A particle in a polyomino of 20 squares

· A · B · · ·
· C D E · · ·
· F G H I · ·
· J K L M N O
P Q · R · · ·
S T · · · · ·

A to T are unit squares. Bound the lowest eigenvalue λ of the continuum −∇² in the lettered region, with ψ = 0 on its walls. Then bound the probabilities of some well-occupied squares.

Bounds, including those on probabilities, are rounded outwards (lower ones down, upper ones up). Gaps and the probabilities' ranges come from the printed bounds.

Enlarging the region lowers λ, so the enclosing 7×6 box gives λ ≥ π²(1/49 + 1/36) ≥ 0.4755. Rounding it into a disc of the same area 20 also lowers it (Faber–Krahn), so λ ≥ 2.4048²π/20 ≥ 0.9084. Along a wall-to-wall chord of length ℓ, the kinetic energy is at least π²/ℓ² per unit probability. Summed over the axis-parallel chords through a point, 1/ℓ² is 1/36 + 1/36 = 1/18 in J; 1/36 + 1/25 = 61/900 in L; 1/36 + 1/16 = 13/144 in F; 1/25 + 1/16 = 41/400 in H; 1/36 + 1/9 = 5/36 in C and K; 1/25 + 1/9 = 34/225 in E; and no less in A, B, D, G, I, M, N, O, P, Q, R, S and T. So λ ≥ π²/18 ≥ 0.5483.

The inscribed 3×3 rectangle CDEFGHJKL gives λ ≤ 2π²/9 ≤ 2.194. A better trial state mixes the normalized ground states of two rectangles, each extended by zero: u₁ on CDEFGHJKL (3×3, level 2.194) and u₂ on FGHIJKLM (4×2, level 3.085). Where they overlap, (∫uᵢuⱼ, ∫∇uᵢ·∇uⱼ) is (0.722, 1.24) for u₁u₂. These are rounded to the safe side, and ψ = 10u₁ + 3u₂ has ∫ψ² ≥ 152.32 and ∫|∇ψ|² ≤ 321.565, so λ ≤ 2.112.

Hersch's method gives each shared edge its own number p, and adds p∫ψ² over that edge to the energy on one side and −p∫ψ² on the other, which changes nothing in total. Each square then separates into intervals with these Robin coefficients at their ends (∞ at walls), and λ is at least the lowest square's level. The table gives each interval's two coefficients and its ground state, with rounded constants and coordinates measured within the square, and adds up the exact levels, each rounded down.

square | x ends: ground state | y ends: ground state | level ≥
A | (∞, ∞): sin(πx) | (−2.87, ∞): sinh(2.85(1−y)) | 9.869 − 8.128 = 1.741
B | (∞, ∞): sin(πx) | (−2.87, ∞): sinh(2.85(1−y)) | 9.869 − 8.128 = 1.741
C | (∞, −0.49): sin(1.18x) | (−0.58, 2.87): sin(0.592(1−y) + 0.20) | 1.382 + 0.350 = 1.732
D | (0.49, 0.07): cos(0.706x − 0.61) | (−0.55, ∞): sin(1.11(1−y)) | 0.498 + 1.234 = 1.732
E | (−0.07, ∞): sin(1.52(1−x)) | (−0.99, 2.87): sinh(0.774(1−y) + 0.28) | 2.325 − 0.600 = 1.725
F | (∞, −0.75): sin(0.845x) | (0.53, 0.58): cos(1.01y − 0.48) | 0.713 + 1.014 = 1.727
G | (0.75, 0.2): cos(0.908x − 0.69) | (0.43, 0.55): cos(0.950y − 0.43) | 0.823 + 0.902 = 1.725
H | (−0.2, 1.26): sin(0.769(1−x) + 0.55) | (0.35, 0.99): cos(1.07y − 0.32) | 0.590 + 1.135 = 1.725
I | (−1.26, ∞): sinh(0.907(1−x)) | (0.05, ∞): sin(1.60(1−y)) | −0.822 + 2.566 = 1.744
J | (∞, −0.44): sin(1.23x) | (1.8, −0.53): sin(0.470y + 0.26) | 1.503 + 0.221 = 1.724
K | (0.44, −0.15): cos(0.452x − 0.77) | (∞, −0.43): sin(1.24y) | 0.204 + 1.527 = 1.731
L | (0.15, 1): cos(0.960x − 0.15) | (2.87, −0.35): sin(0.896y + 0.30) | 0.922 + 0.802 = 1.724
M | (−1, 2.85): sinh(0.792(1−x) + 0.29) | (∞, −0.05): sin(1.54y) | −0.629 + 2.366 = 1.737
N | (−2.85, 2.87): sinh(2.85(1−x) + 2.8) | (∞, ∞): sin(πy) | −8.123 + 9.869 = 1.746
O | (−2.87, ∞): sinh(2.85(1−x)) | (∞, ∞): sin(πy) | −8.128 + 9.869 = 1.741
P | (∞, −1.83): sinh(1.72x) | (1.46, ∞): sin(2.16(1−y)) | −2.943 + 4.684 = 1.741
Q | (1.83, ∞): sin(2.25(1−x)) | (0.94, −1.8): cosh(1.83y + 0.57) | 5.075 − 3.349 = 1.726
R | (∞, ∞): sin(πx) | (∞, −2.87): sinh(2.85y) | 9.869 − 8.128 = 1.741
S | (∞, 0.42): sin(1.80x) | (∞, −1.46): sinh(1.23y) | 3.240 − 1.514 = 1.726
T | (−0.42, ∞): sin(1.25(1−x)) | (∞, −0.94): sin(0.422y) | 1.551 + 0.177 = 1.728

Hence λ ≥ 1.724, set by J and L. Subdividing tightens this. Each row below uses the optimal p on its grid for the lower bound, and Rayleigh–Ritz with piecewise biquadratic functions for the upper one. Graded parts grow as 1:3:5:… from both ends.

parts per side | numbers p | functions | lower | upper | gap/upper | time
1 | 25 | 51 | 1.728 | 1.864 | 7.3% | 8 ms
2 equal | 130 | 261 | 1.772 | 1.847 | 4.1% | 20 ms
4 equal | 580 | 1161 | 1.805 | 1.841 | 2.0% | 60 ms
8 equal | 2440 | 4881 | 1.822 | 1.838 | 0.87% | 0.2 s
8 graded | 2440 | 4881 | 1.8289 | 1.8366 | 0.42% | 0.2 s
16 graded | 10000 | 20001 | 1.8341 | 1.8363 | 0.12% | 1.1 s

The certificate's 1.724 closes 88% of the gap between Faber–Krahn's 0.9084 and the upper bound 1.8363.

Add a potential ±v where the ground state has probability P. As a trial state it gives λ(±v) ≤ λ ± vP, so with λ ≤ 1.8363, Hersch's lower bounds on λ(+v) and λ(−v) confine P.

place | v | λ(+v) ≥ | λ(−v) ≥ | proved range of P | best trial state
G | 0.5 | 1.9720 | 1.6815 | 27.1% to 31.0% | 29.1%
H | 0.5 | 1.9230 | 1.7303 | 17.3% to 21.2% | 19.2%
K | 0.5 | 1.8836 | 1.7758 | 9.4% to 12.1% | 10.8%
L | 0.5 | 1.8795 | 1.7775 | 8.6% to 11.8% | 10.1%